Proving Temple's hypothesis for ¹Ag and ³B₃u in two electrons on four charges 1/3 (60° rhombus, R = 5 bohr)

Two electrons move in the continuum around fixed point charges: X(1), X(2), X(3) and X(4) go round a rhombus of side R, whose angle at X(1) is 60°, where R = 5. In atomic units Ĥ = h₁ + h₂ + 1/r₁₂, with h = −∇²/2 − (1/3)/r_X(1) − (1/3)/r_X(2) − (1/3)/r_X(3) − (1/3)/r_X(4). Energies omit the Coulomb energy among the centres, 5·(1/9)/5 + (1/9)/8.66 ≈ 0.124. The point group is D2h, with X(1) at (4.33, 0, 0), X(2) at (0, 2.50, 0), X(3) at (−4.33, 0, 0) and X(4) at (0, −2.50, 0). In each of the sectors ¹Ag (totally symmetric) and ³B₃u (transforming like x), the levels are E₀ ≤ E₁ ≤ …, with each multiplet counted once. How much repulsion must a bound on E₁ keep for Temple's inequality to bound E₀?

Bounds are rounded outwards (lower ones and ρ down, upper ones up). Gaps and widths come from the printed numbers, and the gaps are rounded up.

For a normalized ψ of K symmetrized correlated Gaussians, λ = ⟨Ĥ⟩ is an upper bound and r = (Ĥ − λ)ψ is the residual. If λ < ρ ≤ E₁, then (Ĥ − E₀)(Ĥ − ρ) ≥ 0, which gives Temple's E₀ ≥ λ − ‖r‖²/(ρ − λ). Even with half its kinetic energy, h is certified to stay above −0.35. So with T the electrons' kinetic energy and any s > 0, Ĥ + c ≥ (T + s)/2 for c = 0.7 + s/2. Dividing the product by Ĥ + c discounts the residual's short wavelengths, and gives the weighted bound E₀ ≥ λ − μ(ρ + c)/(ρ − λ) for a certified μ ≥ 2⟨r|(T + s)⁻¹|r⟩. Both norms are rounded up far enough to cover the rounding of λ.

The states of h below −0.0483 are counted by the eigenvalues above 1 of its Birman–Schwinger kernel. Expanding that in 1540 Sturmians, with a bound on the rest, shows that eigenvalue number 29 is at most 0.962, so there are only 28: 7×ag + 5×b₃u + 5×b₂u + 4×b₁u + 2×b₁g + 2×b₂g + 2×b₃g + au. Gaussian orbitals |i⟩ approximate those, and b₁u + 3×ag + b₁g + b₂g + 2×b₃u + b₃g + b₂u more allow for correlation. Bounds on their residuals prove h ≥ Σ eᵢ|i⟩⟨i| − 0.0483(1 − P), where P projects on all 38. These are the main ones used below, with their radius about the centre of charge, their mean inverse distance from each kind of centre (which shows where they sit) and their e:

orbital | √⟨r²⟩ | ⟨1/r_X(1)⟩ | ⟨1/r_X(2)⟩ | e
1ag | 3.84 | 0.24 | 0.32 | −0.2787
1b₃u | 5.43 | 0.29 | 0.20 | −0.1993
1b₂u | 5.14 | 0.18 | 0.30 | −0.1817
2ag | 7.1 | 0.22 | 0.19 | −0.1342
3ag | 8.9 | 0.14 | 0.14 | −0.1104
4ag | 9.5 | 0.11 | 0.13 | −0.0884
2b₃u | 12 | 0.12 | 0.11 | −0.0874
5ag | 15 | 0.09 | 0.09 | −0.0673
6ag | 17 | 0.08 | 0.08 | −0.0597
3b₃u | 13 | 0.10 | 0.09 | −0.0597
4b₃u | 15 | 0.08 | 0.08 | −0.0551
7ag | 18 | 0.07 | 0.08 | −0.0517
5b₃u | 21 | 0.07 | 0.06 | −0.0502

Without repulsion a configuration has its bare energy, the sum of its e. A state with an electron outside P is only known to lie above −0.2787 − 0.0483 = −0.3270, a ceiling on every bound from these orbitals. Bazley's projection restores part of the repulsion: by Cauchy–Schwarz, 1/r₁₂ is at least the operator that is (Q r₁₂ Q)⁻¹ on a set Q of configurations and 0 elsewhere, so that replacement lowers every level. A bound is set either by an eigenvalue of the matrix inside Q or by something left outside. Q starts from the lowest two configurations. Each later step adds the lowest one outside if that holds the bound down, and otherwise the one that gains most at that step. The first few give a certificate: with their bare energies D on a diagonal and a rounded matrix M ≥ Q r₁₂ Q, completing squares in D + M⁻¹ − x leaves as many negative ones as there are eigenvalues below x. That is done with the exact M⁻¹ and shown rounded, without terms under 0.0005, and rounding M and x can leave it a little below the table's row for the same configurations. The conclusions use each table's last row, and not these short certificates. Each table also shows how far below λ the two bounds on E₀ fall with that ρ, rounded up.

¹Ag has 10·11/2 (ag⊗ag) + 7·8/2 (b₃u⊗b₃u) + 6·7/2 (b₂u⊗b₂u) + 5·6/2 (b₁u⊗b₁u) + 3·4/2 (b₁g⊗b₁g) + 3·4/2 (b₂g⊗b₂g) + 3·4/2 (b₃g⊗b₃g) + 1·2/2 (au⊗au) = 138 configurations. With K = 256 (140 s), λ = −0.36062230, ‖r‖² = 0.000126, s = 0.2, c = 0.8 and μ = 1.52×10⁻⁷.

added to Q | its bare energy | ρ set by | ρ | ρ − λ | Temple gap | weighted gap
nothing |  | 1ag 2ag | −0.413 | −0.05237770 | no bound | no bound
(1ag)² | −0.2787 − 0.2787 = −0.5574 | (1b₃u)² | −0.399 | −0.03837770 | no bound | no bound
1ag 2ag | −0.2787 − 0.1342 = −0.4129 | 1ag 3ag | −0.390 | −0.02937770 | no bound | no bound
(1b₃u)² | −0.1993 − 0.1993 = −0.3986 | 1ag 4ag | −0.368 | −0.00737770 | no bound | no bound
1ag 3ag | −0.2787 − 0.1104 = −0.3891 | (1b₂u)² | −0.364 | −0.00337770 | no bound | no bound
1ag 4ag | −0.2787 − 0.0884 = −0.3671 | Q's matrix | −0.363 | −0.00237770 | no bound | no bound
(1b₂u)² | −0.1817 − 0.1817 = −0.3634 | 1ag 5ag | −0.346 | 0.01462230 | 0.00862 | 0.00000472
1ag 5ag | −0.2787 − 0.0673 = −0.3460 | 1ag 6ag | −0.339 | 0.02162230 | 0.00583 | 0.00000325
1ag 6ag | −0.2787 − 0.0597 = −0.3384 | 1ag 7ag | −0.331 | 0.02962230 | 0.00426 | 0.00000241
all 138 |  | ceiling | −0.327 | 0.03362230 | 0.00375 | 0.00000214

In this order it takes six configurations to lift ρ above λ. For the first five, with x = −0.28:

rows of M | rows of M⁻¹, to four decimals | diagonal of D + M⁻¹ − x
4.98  −1.07  0.98  −0.83  −0.06 | 0.2141  0.0238  −0.0252  0.0191  0.0014 | −0.0633
−1.07  7.25  −1.74  0.65  −0.06 | 0.0238  0.1508  0.0351  −0.0100  0.0016 | 0.0179
0.98  −1.74  6.91  0.32  −0.18 | −0.0252  0.0351  0.1577  −0.0105  0.0028 | 0.0391
−0.83  0.65  0.32  8.93  −0.17 | 0.0191  −0.0100  −0.0105  0.1149  0.0019 | 0.0058
−0.06  −0.06  −0.18  −0.17  9.58 | 0.0014  0.0016  0.0028  0.0019  0.1045 | 0.0174

The quadratic form is about −0.0633(v₁ − 0.377v₂ + 0.398v₃ − 0.302v₄ − 0.021v₅)² + 0.0491(v₃ + 0.521v₂ − 0.368v₄ + 0.047v₅)² + 0.0173(v₅ + 0.051v₂ + 0.182v₄)² + 0.0135(v₂ + 0.480v₄)² + 0.0012v₄². Outside Q nothing is below (1b₂u)² at −0.3634, so E₁ ≥ −0.3634, against the table's −0.363. The table does better, because that one level is the only one below its bound, inside Q or out. That is still below λ.

³B₃u has 10·7 (ag⊗b₃u) + 6·3 (b₂u⊗b₁g) + 5·3 (b₁u⊗b₂g) + 3·1 (b₃g⊗au) = 106 configurations. With K = 128 (38 s), λ = −0.3363181, ‖r‖² = 0.000252, s = 0.2, c = 0.8 and μ = 6.52×10⁻⁷.

added to Q | its bare energy | ρ set by | ρ | ρ − λ | Temple gap | weighted gap
nothing |  | 1ag 2b₃u | −0.367 | −0.0306819 | no bound | no bound
1ag 1b₃u | −0.2787 − 0.1993 = −0.4780 | 1ag 3b₃u | −0.339 | −0.0026819 | no bound | no bound
1ag 2b₃u | −0.2787 − 0.0874 = −0.3661 | 1ag 3b₃u | −0.339 | −0.0026819 | no bound | no bound
1ag 3b₃u | −0.2787 − 0.0597 = −0.3384 | 1ag 4b₃u | −0.334 | 0.0023181 | 0.109 | 0.0001311
1ag 4b₃u | −0.2787 − 0.0551 = −0.3338 | 1b₃u 2ag | −0.334 | 0.0023181 | 0.109 | 0.0001311
1b₃u 2ag | −0.1993 − 0.1342 = −0.3335 | 1ag 5b₃u | −0.329 | 0.0073181 | 0.0345 | 0.0000420
1ag 5b₃u | −0.2787 − 0.0502 = −0.3289 | ceiling | −0.327 | 0.0093181 | 0.0271 | 0.0000331

In this order it takes three configurations to lift ρ above λ. For the first five, with x = −0.278:

rows of M | rows of M⁻¹, to four decimals | diagonal of D + M⁻¹ − x
7.13  −1.05  −0.12  −0.04  −1.72 | 0.1481  0.0117  0.0005  0.0004  0.0254 | −0.0519
−1.05  11.71  −0.05  −0.07  0.73 | 0.0117  0.0867  0.0006  0.0005  −0.0045 | −0.0014
−0.12  −0.05  12.66  −0.04  0.48 | 0.0005  0.0006  0.0791  0.0002  −0.0039 | 0.0187
−0.04  −0.07  −0.04  14.23  0.05 | 0.0004  0.0005  0.0002  0.0703  −0.0003 | 0.0145
−1.72  0.73  0.48  0.05  9.69 | 0.0254  −0.0045  −0.0039  −0.0003  0.1082 | 0.0527

The quadratic form is about 0.0527(v₅ + 0.481v₁ − 0.085v₂ − 0.074v₃ − 0.006v₄)² − 0.0641(v₁ − 0.216v₂ − 0.037v₃ − 0.009v₄)² + 0.0185(v₃ + 0.043v₂ + 0.013v₄)² + 0.0145(v₄ + 0.038v₂)² + 0.0012v₂². Outside Q nothing is below 1ag 5b₃u at −0.3289, so E₁ ≥ −0.3289.

Below, E₀ is enclosed by λ and the smallest gap. Separate Ritz calculations bound E₁ from above. The width of E₀'s enclosure is given relative to the ionization energy (the ion's ground energy, from a separate trial function, less this level's upper bound: −0.279 + 0.360 = 0.081 for ¹Ag, −0.279 + 0.336 = 0.057 for ³B₃u).

sector | leading configurations of E₀ → E₁ (uncertified) | E₀ | width | E₁ | E₁ − E₀
¹Ag | (1ag)² (72%) → not identified | [−0.36062444, −0.36062230] | 0.0026% | [−0.327, −0.290] | [0.033, 0.071]
³B₃u | 1ag 1b₃u (87%) → not identified | [−0.3363512, −0.3363181] | 0.058% | [−0.327, −0.287] | [0.009, 0.050]

The second Ritz value of ψ's Gaussians, −0.284 in ³B₃u, is above E₁ and would be a false ρ. The lowest triplet is ³B₃u, as the same methods give at least −0.3270 in every other sector.